A particle in a nonomino with one partition

A B · ·
C D E F
G H I ·

A to I are unit squares. A wall of zero thickness stands between H and I. Bound the lowest eigenvalue λ of the continuum −∇² in the lettered region, with ψ = 0 on its walls. How much does λ rise when one square is removed?

Bounds, including those on each rise, are rounded outwards (lower ones down, upper ones up). Gaps and rises come from the printed bounds.

Enlarging the region lowers λ, so the enclosing 4×3 box gives λ ≥ π²(1/16 + 1/9) ≥ 1.713. Rounding it into a disc of the same area 9 also lowers it (Faber–Krahn), so λ ≥ 2.4048²π/9 ≥ 2.018. Along a wall-to-wall chord of length ℓ, the kinetic energy is at least π²/ℓ² per unit probability. Summed over the axis-parallel chords through a point, 1/ℓ² is 1/16 + 1/9 = 25/144 in C and D; 1/16 + 1/4 = 5/16 in E; 1/9 + 1/4 = 13/36 in A, B, G and H; 1/16 + 1 = 17/16 in F; 1/4 + 1 = 5/4 in I. So λ ≥ 25π²/144 ≥ 1.713.

The inscribed 2×3 rectangle ABCDGH gives λ ≤ 13π²/36 ≤ 3.565. A better trial state mixes the normalized ground states of two rectangles, each extended by zero: u₁ on ABCDGH (2×3, level 3.565) and u₂ on CDEF (4×1, level 10.49). Where they overlap, (∫uᵢuⱼ, ∫∇uᵢ·∇uⱼ) is (0.429, 0.737) for u₁u₂. These are rounded to the safe side, and ψ = 10u₁ + u₂ has ∫ψ² ≥ 109.58 and ∫|∇ψ|² ≤ 381.73, so λ ≤ 3.484.

Hersch's method gives each shared edge its own number p, and adds p∫ψ² over that edge to the energy on one side and −p∫ψ² on the other, which changes nothing in total. Each square then separates into intervals with these Robin coefficients at their ends (∞ at walls), and λ is at least the lowest square's level. The table gives each interval's two coefficients and its ground state, with rounded constants and coordinates measured within the square, and adds up the exact levels, each rounded down.

square | x ends: ground state | y ends: ground state | level ≥
A | (∞, −0.3): sin(1.35x) | (−0.5, ∞): sin(1.17(1−y)) | 1.82 + 1.35 = 3.17
B | (0.3, ∞): sin(1.74(1−x)) | (−1, ∞): (1−y) | 3.03
C | (∞, −0.2): sin(1.43x) | (0.5, 0.5): cos(0.960y − 0.48) | 2.05 + 0.92 = 2.97
D | (0.2, 1.6): cos(1.13x − 0.18) | (1, 1): cos(1.31y − 0.65) | 1.27 + 1.70 = 2.97
E | (−1.6, 2.6): sinh(1.57(1−x) + 0.70) | (2.6, ∞): sin(2.40(1−y)) | −2.46 + 5.74 = 3.28
F | (−2.6, ∞): sinh(2.57(1−x)) | (∞, ∞): sin(πy) | −6.61 + 9.86 = 3.25
G | (∞, −0.3): sin(1.35x) | (∞, −0.5): sin(1.17y) | 1.82 + 1.35 = 3.17
H | (0.3, ∞): sin(1.74(1−x)) | (∞, −1): y | 3.03
I | (∞, ∞): sin(πx) | (∞, −2.6): sinh(2.57y) | 9.86 − 6.61 = 3.25

Hence λ ≥ 2.97, set by C and D. Subdividing tightens this. Each row below uses the optimal p on its grid for the lower bound, and Rayleigh–Ritz with piecewise biquadratic functions for the upper one. Graded parts grow as 1:3:5:… from both ends.

parts per side | numbers p | functions | lower | upper | gap/upper | time
1 | 10 | 21 | 3.03 | 3.30 | 8.2% | 5 ms
2 equal | 56 | 113 | 3.10 | 3.27 | 5.2% | 10 ms
4 equal | 256 | 513 | 3.164 | 3.248 | 2.6% | 30 ms
8 equal | 1088 | 2177 | 3.198 | 3.240 | 1.3% | 0.1 s
8 graded | 1088 | 2177 | 3.216 | 3.235 | 0.59% | 0.1 s
16 graded | 4480 | 8961 | 3.2277 | 3.2332 | 0.17% | 0.4 s

The certificate's 2.97 closes 78% of the gap between Faber–Krahn's 2.018 and the upper bound 3.2332.

Removing a square can only raise λ. The same method encloses the new level, here for six of the squares, favouring the well-occupied ones, beside the (uncertified) probability that each held before. Rises are measured from [3.2277, 3.2332].

removed | probability | lower | upper | rise
A | 8.0% | 4.231 | 4.251 | 30% to 32%
B | 9.5% | 4.422 | 4.436 | 36% to 38%
C | 26% | 6.651 | 6.716 | 105% to 109%
D, which cuts off EFI | 37% | 9.014 | 9.044 | 178% to 181%
H | 9.7% | 4.456 | 4.466 | 37% to 39%
I | 0.1% | 3.270 | 3.276 | 1.1% to 1.5%